Certifying the spin gap of a seven-site cluster with 11 bonds in the Hubbard model

The seven sites have one orbital each, and the 11 bonds are 1–2–3–4–5–6, 1–4, 1–6, 2–5, 2–7, 3–6 and 3–7. The Hamiltonian is H = −t Σ hᵢⱼ + U Σ nᵢ↑nᵢ↓, where hᵢⱼ = Σσ (c†ᵢσ cⱼσ + h.c.) hops along a bond. Here t = 1 and U = 2, so energies are in units of t.

For eight electrons in this finite lattice model, E(S) is the lowest energy with total spin S. Which spin lies lowest, and by how much?

Bounds are rounded outwards (lower ones down, upper ones up). Gaps and percentages come from the rounded numbers.

The one-electron levels are −3.236, −1, 0 (three times), 1.236 and 3, so eight free electrons leave an open shell, with four in the three orbitals at 0. That level is spanned by |1⟩ + |2⟩ − |3⟩ − |4⟩, |1⟩ − |5⟩ and |1⟩ + |2⟩ − |3⟩ − |6⟩.

S | multiplets | free electrons | E(S) ≤ (numerical eigenvector)
0 | 490 | −8.47 | −4.7536
1 | 588 | −8.47 | −4.7230
2 | 140 | −7.24 | −3.8989
3 | 7 | −3.24 | −1.2360

The trial states suggest Δ = E(1) − E(0) ≈ 0.0306, but a positive lower bound on Δ needs a lower bound on E(1) above −4.7536. We minimize ⟨H⟩ over moments for which ⟨A†B⟩ is a positive semidefinite matrix, and verify the dual solution in interval arithmetic. The sector enters as ⟨A†Z⟩ = 0 for Z = Σnᵢ − 8 and the total Sᶻ − S and S⁺, which annihilate a multiplet's top state. Moments are averaged over the eight permutations of the sites that preserve H. Rung 0 draws A and B from 1, cᵢσ, nᵢ, nᵢ↑nᵢ↓, cᵢ↑cᵢ↓ and the spins Sᵢ, and each later rung adds a family, all together with adjoints, spin-rotated images and i ↔ j.

rung | added | moments | seconds | E(0) ≥ | E(1) ≥ | Δ ≥ | Δ ≤
0 | – | 52 and 91 | 0.07 | −6.4695 | −6.4695 | −1.7159 | 1.7465
1 | nᵢ↓cᵢ↑ on the 7 sites | 70 and 127 | 0.09 | −5.4235 | −5.0624 | −0.3088 | 0.7005
2 | Sᶻᵢcⱼ↑ + S⁻ᵢcⱼ↓ on the 11 bonds | 151 and 304 | 0.2 | −4.9311 | −4.8666 | −0.1130 | 0.2081
3 | Sᶻᵢcₖ↑ + S⁻ᵢcₖ↓ on the 10 pairs i, k two bonds apart | 255 and 557 | 0.7 | −4.8169 | −4.7714 | −0.0178 | 0.0939
4 | c†c and cc on all 21 pairs (the D, Q and G conditions) | 342 and 774 | 1.7 | −4.7884 | −4.7432 | 0.0104 | 0.0654
5 | nᵢcⱼ↑ on the 11 bonds | 456 and 1026 | 2.5 | −4.7825 | −4.7404 | 0.0132 | 0.0595
6 | c†ⱼ↓cᵢ↑cᵢ↓ on the 11 bonds | 604 and 1341 | 4.3 | −4.7677 | −4.7334 | 0.0202 | 0.0447

Rung 4 is the first to prove Δ > 0, and the last bracket is 80% as wide as the expected gap. For the other spins, rung 1 without the condition on S⁺ gives E(S) ≥ −4.0558 for all S ≥ 2. So the ground state is a singlet, and these bounds put every other spin at least 0.0202 higher. Here the sectors are small enough for verified Cholesky factorizations of H − E. With the numerical eigenvectors they give −4.7537 ≤ E(0) ≤ −4.7536 and −4.7231 ≤ E(1) ≤ −4.7230, so 0.0305 ≤ Δ ≤ 0.0307. The differences of each rung's two lower bounds, 0.3611, 0.0645, 0.0455, 0.0452, 0.0421 and 0.0343 from rung 1 on, are only estimates. At rung 6, a rotation-invariant mixture with only ⟨S²⟩ ≥ 2 has 604 moments and gives E(1) ≥ −4.7437, a loss of 0.0103. Keeping Sᶻ = 1 but dropping the condition on S⁺ gives −4.7336, a loss of 0.0002.

Some uncertified moments at rung 6, beside the symmetry-averaged trial states', are:

moment | S = 0, optimum | S = 0, trial | S = 1, optimum | S = 1, trial
⟨Sᶻ₁⟩ | 0.000 | 0.000 | 0.267 | 0.268
⟨Sᶻ₂⟩ | 0.000 | 0.000 | −0.027 | −0.029
⟨Sᶻ₇⟩ | 0.000 | 0.000 | −0.014 | −0.014
⟨h₁₂⟩ | 0.897 | 0.903 | 0.904 | 0.910
⟨h₁₄⟩ | 0.559 | 0.558 | 0.549 | 0.548
⟨h₂₃⟩ | −0.123 | −0.138 | −0.120 | −0.130
⟨h₂₇⟩ | 1.201 | 1.209 | 1.213 | 1.220
electrons per orbital at −1.000 | 1.951 | 1.956 | 1.955 | 1.959
electrons per orbital at 0.000 | 1.309 | 1.312 | 1.311 | 1.313
electrons per orbital at 1.236 | 0.099 | 0.092 | 0.080 | 0.072
electrons per orbital at 3.000 | 0.043 | 0.039 | 0.050 | 0.047

For other values of U the first rungs give these lower bounds on Δ.

U | E(0) ≤ | E(1) ≤ | difference | rung 1 | rung 2 | rung 3 | rung 4 | rung 5 | rung 6
−8 | −34.930 | −29.385 | 5.545 | 4.331 | 4.516 | 4.683 | 5.099 | 5.137 | 5.197
−2 | −14.211 | −13.119 | 1.092 | 0.790 | 0.834 | 0.919 | 1.045 | 1.056 | 1.067
1 | −6.520 | −6.511 | 0.009 | −0.092 | −0.039 | −0.003 | 0.005 | 0.006 | 0.007
4 | −1.650 | −1.575 | 0.075 | −0.778 | −0.281 | −0.103 | −0.039 | −0.025 | 0.009
8 | 3.546 | 3.619 | 0.073 | −1.337 | −0.527 | −0.315 | −0.239 | −0.202 | −0.145
16 | 12.461 | 12.406 | −0.055 | −1.715 | −0.760 | −0.559 | −0.493 | −0.442 | −0.393